Magnetization curves of an Ising model on the triangular lattice, with J₁, J₂, J₃, J₅ and J₆

The infinite triangular lattice consists of the integer points (x, y), with metric R² = x² + xy + y². Each site has a spin σ = ±1, and H = Σ J σᵢσⱼ, counting each pair once, with couplings labelled by symmetry class.

class | R² | example | pairs per site
1 | 1 | (0,0) to (1,0) | 3
2 | 3 | (0,0) to (1,1) | 3
3 | 4 | (0,0) to (2,0) | 3
5 | 9 | (0,0) to (3,0) | 3
6 | 12 | (0,0) to (2,2) | 3

Bound the least energy per site E₀ at each magnetization M from 0 to 1, for (J₁, J₂, J₃, J₅, J₆) = (4, 1, −1, 1, −1), (6, −4, 3, 2, 1), (6, −4, 1, −3, −3), (20, 2, 1, −4, 2) and (20, −7, 2, 1, 4).

With spatial averages M = ⟨σ⟩ and C = ⟨σᵢσⱼ⟩, the energy per site is E = 3J₁C₁ + 3J₂C₂ + 3J₃C₃ + 3J₅C₅ + 3J₆C₆. An inequality that holds in every state of a small cluster can be averaged over all the cluster's symmetry images. That makes it a linear constraint on these moments in any configuration, periodic or not. Below, a, b, c, … are the values on a cluster's sites, in order, and brackets give the classes of their pairs. Coexisting domains of two structures attain the chord between their points (M, E). Kanamori's method proves a chord to be E₀ by writing E minus the chord as a sum of nonnegative terms.

For (4, 1, −1, 1, −1), E = 12C₁ + 3C₂ − 3C₃ + 3C₅ − 3C₆. A search of periodic cells suggests these structures, with moments (M, C₁, C₂, C₃, C₅, C₆):
I: σ = −1 only where y ≡ 0 mod 2 (2-site cell); (0, −1/3, −1/3, 1, −1/3, 1); E = −12
II: σ = −1 only at (0,0), with periods (2,0), (0,2) (4-site 2×2 cell); (1/2, 0, 0, 1, 0, 1); E = −6
III: σ = +1 everywhere; (1, 1, 1, 1, 1, 1); E = 12

On the right triangle a (−2,0), b (1,0), c (0,2) [bc in class 2; ab in 5; ac in 6], ⟨(a+b−c)²⟩ = 3 − 2C₂ + 2C₅ − 2C₆ ≥ 1, as the sum is odd, so L₁ = 1 − C₂ + C₅ − C₆ ≥ 0.
On the right triangle a (0,0), b (2,0), c (0,1) [ac in 1; bc in 2; ab in 3], (a−b+c)² ≥ 1 gives L₂ = 1 + C₁ − C₂ − C₃ ≥ 0.
On the centred triangle a (1,−1), b (−1,0), c (0,0), d (0,1) [ac, bc, cd in 1; ab, ad, bd in 2], ⟨(a+b+c+d−1)²⟩ = 5 − 8M + 6C₁ + 6C₂ ≥ 1, so L₃ = 2 − 4M + 3C₁ + 3C₂ ≥ 0.
Chord I–II is exact, as E − (12M − 12) = 3L₁ + 3L₂ + 3L₃ ≥ 0.
On (0,0), (1,1) [in class 2], L₄ = ⟨(1−a)(1−b)⟩ = 1 − 2M + C₂ ≥ 0.
On (0,0), (1,0) [in class 1], L₅ = ⟨(1−a)(1−b)⟩ = 1 − 2M + C₁ ≥ 0.
Chord II–III is exact, as E − (36M − 24) = 3L₁ + 6L₄ + 12L₅ + 3(1 − C₃) ≥ 0.

So in a field, with energy E − hM, M = 0 for 0 < h < 12, M = 1/2 for 12 < h < 36 and M = 1 for h > 36. A linear program at fixed M also bounds E₀, starting from the range that the one-site moment leaves each term alone (Fréchet's inequalities). The table gives its bound at the M of I and II as larger clusters are admitted, and the worst gap there, relative to the 12 by which I beats a random arrangement with the same M, which has E = 0.

M | 0 | 1/2 | gap
each term alone (Fréchet) | −24 | −6 | 100%
plus L on ≤ 3 sites | −24 | −6 | 100%
plus L on ≤ 4 sites | −12 | −6 | 0

For (6, −4, 3, 2, 1), E = 18C₁ − 12C₂ + 9C₃ + 6C₅ + 3C₆. The candidates are:
IV: σ = −1 only where x − y ≡ 0, 1 mod 4 (4-site cell); (0, −1/3, 1/3, −1/3, −1/3, −1/3); E = −16
V: σ = −1 only where x − y ≡ 0 mod 3 (3-site √3×√3 cell); (1/3, −1/3, 1, −1/3, 1, 1); E = −12
VI: σ = −1 only where x − y ≡ 0, 3 mod 8 (8-site cell); (1/2, 0, 2/3, 0, 1/3, 1/3); E = −5
III: M = 1, E = 24

On (0,0), (1,1), (2,2) [ab, bc in 2; ac in 6], (a−b+c)² ≥ 1 gives L₆ = 1 − 2C₂ + C₆ ≥ 0.
On (0,0), (3,0), (1,1) [ac, bc in 2; ab in 5], (a+b−c)² ≥ 1 gives L₇ = 1 − 2C₂ + C₅ ≥ 0.
On (0,0), (2,0), (0,2) [all pairs in class 3], (a+b+c)² ≥ 1 gives L₈ = 1 + 3C₃ ≥ 0.
On (0,0), (1,0), (0,1) [all pairs in class 1], (a+b+c)² ≥ 1 gives L₉ = 1 + 3C₁ ≥ 0.
On the straight row a (−1,0), b (0,0), c (1,0), d (2,0) [ab, bc, cd in 1; ac, bd in 3; ad in 5], ⟨(a+b+c+d−1)²⟩ = 5 − 8M + 6C₁ + 4C₃ + 2C₅ ≥ 1, so L₁₀ = 2 − 4M + 3C₁ + 2C₃ + C₅ ≥ 0.
Chord IV–V is exact, as E − (12M − 16) = 3L₆ + 3L₇ + L₈ + 3L₉ + 3L₁₀ ≥ 0.
On (0,0), (2,0) [in class 3], L₁₁ = ⟨(1−a)(1−b)⟩ = 1 − 2M + C₃ ≥ 0.
On a (0,0), b (1,0), c (2,0), d (0,1), e (1,1), f (0,2) [ab, ad, bc, bd, be, ce, de, df, ef in 1; ae, bf, cd in 2; ac, af, cf in 3], ⟨(a+b+c+d+e+f−3)²⟩ = 15 − 36M + 18C₁ + 6C₂ + 6C₃ ≥ 1, so L₁₂ = 7 − 18M + 9C₁ + 3C₂ + 3C₃ ≥ 0.
Chord V–VI is exact, as E − (42M − 26) = 3L₆ + 6L₇ + 3L₁₁ + 2L₁₂ ≥ 0.
On the centred triangle a (0,0), b (3,0), c (1,1), d (0,3) [ac, bc, cd in 2; ab, ad, bd in 5], ⟨(a+b−c+d−1)²⟩ = 5 − 4M − 6C₂ + 6C₅ ≥ 1, so L₁₃ = 2 − 2M − 3C₂ + 3C₅ ≥ 0.
Chord VI–III is exact, as E − (58M − 34) = 18L₅ + 3L₆ + 9L₁₁ + 2L₁₃ ≥ 0.
So M = 0 for 0 < h < 12, M = 1/3 for 12 < h < 42, M = 1/2 for 42 < h < 58 and M = 1 for h > 58. At M = 0 the linear program's bound, with Fréchet's inequalities always kept, drops from −16 to −18 without L₆, −18 without L₈ and −92/5 without L₉. No other single L matters there.

For (6, −4, 1, −3, −3), E = 18C₁ − 12C₂ + 3C₃ − 9C₅ − 9C₆. The candidates are:
VII: σ = +1 only where x − y ≡ 0 mod 3 (3-site √3×√3 cell); (−1/3, −1/3, 1, −1/3, 1, 1); E = −37
V: M = 1/3, E = −37
III: M = 1, E = −9

Chord VII–V is exact, as E + 37 = L₈ + 6L₉ + 12(1 − C₂) + 9(1 − C₅) + 9(1 − C₆) ≥ 0.
Chord V–III is exact, as E − (42M − 51) = 18L₅ + 3L₁₁ + 12(1 − C₂) + 9(1 − C₅) + 9(1 − C₆) ≥ 0.
So M = 1/3 for 0 < h < 42 and M = 1 for h > 42.

For (20, 2, 1, −4, 2), E = 60C₁ + 6C₂ + 3C₃ − 12C₅ + 6C₆. The candidates are:
VIII: σ = +1 only at (0,0), (2,0), (0,1), (1,2), with periods (3,0), (0,3) (9-site 3×3 cell); (−1/9, −1/3, 5/9, −1/3, 1, 5/9); E = −79/3
IX: σ = −1 only at (0,0), (2,0), (1,1), (2,2), with periods (3,0), (0,3) (9-site 3×3 cell); (1/9, −1/3, 5/9, −1/3, 1, 5/9); E = −79/3
V: M = 1/3, E = −21
X: σ = −1 only at (0,0), (1,1), with periods (3,0), (0,3) (9-site 3×3 cell); (5/9, 1/9, 5/9, 1/9, 1, 5/9); E = 5/3
XI: σ = −1 only at (0,0), with periods (3,0), (0,3) (9-site 3×3 cell); (7/9, 5/9, 5/9, 5/9, 1, 5/9); E = 89/3
III: M = 1, E = 63

On the sites of L₁, (b+c−a)² ≥ 1 gives L₁₄ = 1 + C₂ − C₅ − C₆ ≥ 0.
On a (2,−2), b (0,−1), c (−2,0), d (0,0), e (1,0), f (−1,1), g (0,2), add these lines, whose means follow the arrows:
  bd + de + df → 3C₁
  be + bf + ef − (ab + ae + bc + cf + eg + fg) → −3C₂
  −(ad + cd + dg) → −3C₃
  −(af + bg + ce) → −3C₅
  ac + ag + cg → 3C₆
Over 2⁷ states the least sum is −3, so L₁₅ = 1 + C₁ − C₂ − C₃ − C₅ + C₆ ≥ 0.
On a (1,−1), b (2,−1), c (0,0), d (1,0), e (2,0), f (0,1), g (1,1), k (2,1), l (0,2), m (1,2), add:
  3(ab + ac + km + lm) + 2(bd + be + cd + cf + de + df + dg + eg + ek + fg + fl + gk + gl) + ad + gm → 40C₁
  2(bc + bg + cg + dk + dl + ef + kl) + ae + af + em + fm → 18C₂
  2(bf + bk + ce + cl + el + fk) + ag + dm → 14C₃
  −8am → −8C₅
  2(bl + ck) − (ak + al + bm + cm) → 0, in a further class 4, with R² = 7
Over 2¹⁰ states the least sum is −16, so L₁₆ = 8 + 20C₁ + 9C₂ + 7C₃ − 4C₅ ≥ 0.
Chord VIII–IX is exact, as E + 79/3 = 9L₉ + (1/3)L₁₄ + (19/3)L₁₅ + (4/3)L₁₆ ≥ 0.
On the sites of L₁₂, ⟨(a+b+c+d+e+f−1)²⟩ = 7 − 12M + 18C₁ + 6C₂ + 6C₃ ≥ 1, so L₁₇ = 1 − 2M + 3C₁ + C₂ + C₃ ≥ 0.
Chord IX–V is exact, as E − (24M − 29) = 5L₉ + 3L₁₄ + 9L₁₅ + 12L₁₇ ≥ 0.
Chord V–X is exact, as E − (102M − 55) = 15L₅ + 4L₁₂ + 3L₁₄ + 9L₁₅ ≥ 0.
On the sites of L₁₆, add:
  −6(a + m) − 12(b + c + d + e + f + g + k + l) → −108M
  3(ab + ac + ad + gm + km + lm) + 2(bd + be + cd + cf + de + df + dg + eg + ek + fg + fl + gk + gl) → 44C₁
  2(bc + bg + cg + dk + dl + ef + kl) + ae + af + em + fm → 18C₂
  2(bf + bk + ce + cl + el + fk) − (ag + dm) → 10C₃
  −6am → −6C₅
  2(bl + ck) − (ak + al + bm + cm) → 0, in class 4
Over 2¹⁰ states the least sum is −50, so L₁₈ = 25 − 54M + 22C₁ + 9C₂ + 5C₃ − 3C₅ ≥ 0.
Chord X–XI is exact, as E − (126M − 205/3) = (74/3)L₅ + (7/3)L₁₁ + 6L₁₅ + (4/3)L₁₈ + 2(1 − C₅) ≥ 0.
Chord XI–III is exact, as E − (150M − 87) = 12L₄ + 54L₅ + 9L₁₁ + 6L₁₅ + 6(1 − C₅) ≥ 0.
So M = 1/9 for 0 < h < 24, M = 1/3 for 24 < h < 102, M = 5/9 for 102 < h < 126, M = 7/9 for 126 < h < 150 and M = 1 for h > 150. At M = 1/3 the linear program's bound drops from −21 to −71/3 without L₁₄ and −95/3 without L₁₅. No other single L matters there.

For (20, −7, 2, 1, 4), E = 60C₁ − 21C₂ + 6C₃ + 3C₅ + 12C₆. The candidates are:
IV: M = 0, E = −34
XII: σ = −1 only where x − y ≡ 0, 2 mod 5 (5-site cell); (1/5, −1/3, 7/15, −1/15, −1/15, −1/15); E = −156/5
V: M = 1/3, E = −28
XIII: σ = −1 only where x − y ≡ 0, 3 mod 7 (7-site cell); (3/7, −1/7, 13/21, 1/21, 5/21, 5/21); E = −124/7
VI: M = 1/2, E = −9
XIV: σ = −1 only where 5x − y ≡ 0, 3, 7, 11, 14, 18, 27 mod 31 (31-site √31×√31 cell); (17/31, 3/31, 19/31, 3/31, 11/31, 7/31); E = −84/31
III: M = 1, E = 60

Chord IV–XII is exact, as E − (14M − 34) = 12L₆ + 14L₉ + L₁₃ + 6L₁₇ ≥ 0.
On the rhombus a (0,0), b (1,0), c (0,1), d (1,1) [ab, ac, bc, bd, cd in 1; ad in 2], ⟨(a+b+c+d−1)²⟩ = 5 − 8M + 10C₁ + 2C₂ ≥ 1, so L₁₉ = 2 − 4M + 5C₁ + C₂ ≥ 0.
Chord XII–V is exact, as E − (24M − 36) = 12L₆ + 12L₉ + 3L₁₀ + 3L₁₉ ≥ 0.
On a (0,0), b (1,0), c (2,0), d (0,1), e (1,1) [ab, ad, bc, bd, be, ce, de in 1; ae, cd in 2; ac in 3], ⟨(a+b+c+d+e−2)²⟩ = 9 − 20M + 14C₁ + 4C₂ + 2C₃ ≥ 1, so L₂₀ = 4 − 10M + 7C₁ + 2C₂ + C₃ ≥ 0.
Chord V–XIII is exact, as E − (108M − 64) = 30L₅ + 12L₆ + 3L₇ + L₁₂ + 3L₂₀ ≥ 0.
Chord XIII–VI is exact, as E − (122M − 70) = 42L₅ + 12L₆ + 2L₁₂ + L₁₃ ≥ 0.
On a (1,−2), b (2,−1), c (0,0), d (3,0), e (−2,1), f (1,1), g (−1,2), k (0,3), add:
  −(a + d + e + k) → −4M
  −(ab + ac + bc + bd + bf + ce + cg + df + eg + fg + fk + gk) − 2cf → −14C₂
  af + cd + ck + ef → 4C₅
  ad + ag + be + bk + dg + ek → 6C₆
Over 2⁸ states the least sum is −8, so L₂₁ = 4 − 2M − 7C₂ + 2C₅ + 3C₆ ≥ 0.
On a (1,−1), b (2,−1), c (3,−1), d (0,0), e (1,0), f (2,0), g (3,0), k (−1,1), l (0,1), m (1,1), o (2,1), p (3,1), r (−1,2), s (0,2), t (1,2), u (2,2), v (−1,3), w (0,3), β (1,3), add:
  −8(a + c + k + p + v + β) − 10(b + d + g + r + u + w) − 16(e + f + l + m + o + s + t) → −220M
  4(ef + el + fo + ls + ot + st) + 2(ab + ad + bc + be + bf + cg + de + dk + dl + em + fg + fm + go + gp + kr + lm + lr + mo + ms + mt + ou + pu + rs + rv + sw + tu + tw + uβ + vw + wβ) + ae + cf + kl + op + sv + tβ → 90C₁
  2(eo + es + fl + ft + lt + os) → 12C₂
  2(am + bl + bo + cm + df + ds + eg + er + et + fs + fu + gt + km + lo + lw + mp + mv + mβ + ow + rt + su) + ac + ak + cp + kv + pβ + vβ → 48C₃
  −(at + cs + eβ + fv + ko + lp) → −6C₅
  2(ap + av + bw + ck + cβ + du + gr + kβ + pv) → 18C₆
Over 2¹⁹ states the least sum is −98, so L₂₂ = 49 − 110M + 45C₁ + 6C₂ + 24C₃ − 3C₅ + 9C₆ ≥ 0.
Chord VI–XIV is exact, as E − (130M − 74) = 51L₅ + (24/5)L₆ + (6/5)L₁₁ + (9/5)L₂₁ + (1/5)L₂₂ ≥ 0.
On a (2,−2), b (−2,0), c (1,0), d (0,2) [ac, cd in 2; bc in 5; ab, ad, bd in 6], ⟨(a+b−c+d−1)²⟩ = 5 − 4M − 4C₂ − 2C₅ + 6C₆ ≥ 1, so L₂₃ = 2 − 2M − 2C₂ − C₅ + 3C₆ ≥ 0.
Chord XIV–III is exact, as E − ((972/7)M − 552/7) = 60L₅ + (12/7)L₆ + 6L₁₁ + (15/7)L₂₁ + (9/7)L₂₃ ≥ 0.
So M = 0 for 0 < h < 14, M = 1/5 for 14 < h < 24, M = 1/3 for 24 < h < 108, M = 3/7 for 108 < h < 122, M = 1/2 for 122 < h < 130, M = 17/31 for 130 < h < 972/7 and M = 1 for h > 972/7.

The searches whose results were kept took 2 s.